Four-photon Rabi model with a Kerr term: can a converged truncation be trusted?

A doublet (σz = ±1, σ₊ = σ₋† = |↑⟩⟨↓|) couples to an untruncated oscillator a. In units of a's quantum,
H = a†a + 1.5σz + 0.006a†²a² + 0.002(a⁴ + a†⁴)(σ₊ + σ₋).
Among the states that H connects to |1,↓⟩ (one quantum), the lowest level seems to settle when a few are kept. Is that plateau the sector's ground energy?

Bounds are rounded outwards (lower ones down, upper ones up). Gaps and percentages come from the printed numbers, and the percentage for the plateau is rounded up.

a⁴σ₊ annihilates |1,↓⟩, and a†⁴σ₊ and a†⁴σ₋ alternately generate |1,↓⟩, |5,↑⟩, |9,↓⟩, |13,↑⟩, |17,↓⟩, …. In this chain d(n) = ⟨n|H|n⟩ and β(n) = ⟨n−1|H|n⟩², counting sites from 0.
|8j+1,↓⟩: d(2j) = (8j+1) − 1.5 + 0.006(8j+1)(8j) = 0.384j² + 8.048j − 0.5, β(2j) = 0.000004(8j+1)(8j)(8j−1)(8j−2).
|8j+5,↑⟩: d(2j+1) = (8j+5) + 1.5 + 0.006(8j+5)(8j+4) = 0.384j² + 8.432j + 6.62, β(2j+1) = 0.000004(8j+5)(8j+4)(8j+3)(8j+2).
Thus d = −0.5, 6.62, 7.932, 15.436, 17.132, 25.02, 27.1, 35.372, … and β = 0, 0.00048, 0.012096, 0.06864, 0.22848, 0.57456, 1.2144, 2.280096, ….

Cut after sites 1, 2, 3, 4, 6 and 8, the chain gives the upper bounds −0.50006741, −0.50006742, −0.50006742, −0.50006742, −0.50006742 and −0.50006742.

Further along, a flat wave of alternating sign has about this energy:
n | (d(n) + d(n+1))/2 | β(n+1) | β(n+2) | mean d minus both √β
2 | 11.684 | 0.06864 | 0.22848 | 10.9
4 | 21.076 | 0.57456 | 1.2144 | 19.2
10 | 53.86 | 14.30352 | 20.340096 | 45.6
20 | 123.86 | 194.37936 | 234.396096 | 94.6
40 | 321.46 | 2858.18544 | 3148.332096 | 212
100 | 1375.06 | 106029.68688 | 110297.052096 | 717
200 | 4667.06 | 1667254.25328 | 1700702.892096 | 2072
400 | 17011.06 | 26444504.02608 | 26709360.972096 | 6701

For any weight q > 0, a link can lower the energy by at most qψ(n)² + (β/q)ψ(n−1)², by a completed square. So H ≥ diag R, with R(n) = d(n) − q(n) − β(n+1)/q(n+1) and q(0) = 0. The weights q(2j) = 0.005(8j+1)(8j) and q(2j+1) = 0.005(8j+5)(8j+4) give
R(2j) = 0.384j² + 8.048j − 0.5 − 0.005(8j+1)(8j) − 0.0008(8j+3)(8j+2) = 0.0128j² + 7.976j − 0.5048,
R(2j+1) = 0.384j² + 8.432j + 6.62 − 0.005(8j+5)(8j+4) − 0.0008(8j+7)(8j+6) = 0.0128j² + 7.9888j + 6.4864.
So the lowest energy is E ≥ R(0) = −0.5048.

Now keep up to 3 sites exact. Beyond site 2, R(n) ≥ R(3) = 14.488 ≥ x = −0.50008, so there the pivots of H − x, eliminated inwards by p(n) = d(n) − x − β(n+1)/p(n+1), are at least q(n). From q(3) = 0.78, rounding down:
p(2): 8.43208 − 0.06864/0.78 → 8.34408
p(1): 7.12008 − 0.012096/8.34408 → 7.11863
p(0): 0.00008 − 0.00048/7.11863 → 0.00001
All are positive, so E ≥ −0.50008. Each row below is a separate certificate, whose pivots keep more digits than the worked ones. With S = d(0) − E ≈ 6.74e-5:
last site kept | lower (pivots) | upper (chain cut there) | gap/S | time
1 | −0.50006774 | −0.50006741 | 0.0049 | 5 ms
2 | −0.5000674289 | −0.5000674286 | 4.5e-6 | 6 ms

So the plateau is the lowest level, to within 0.02% of S. The last trial state peaks on site 0, |1,↓⟩, with ⟨a†a⟩ ≈ 1.00 and ⟨σz⟩ ≈ −1.000 (uncertified). The first bound is short by 7022% of S.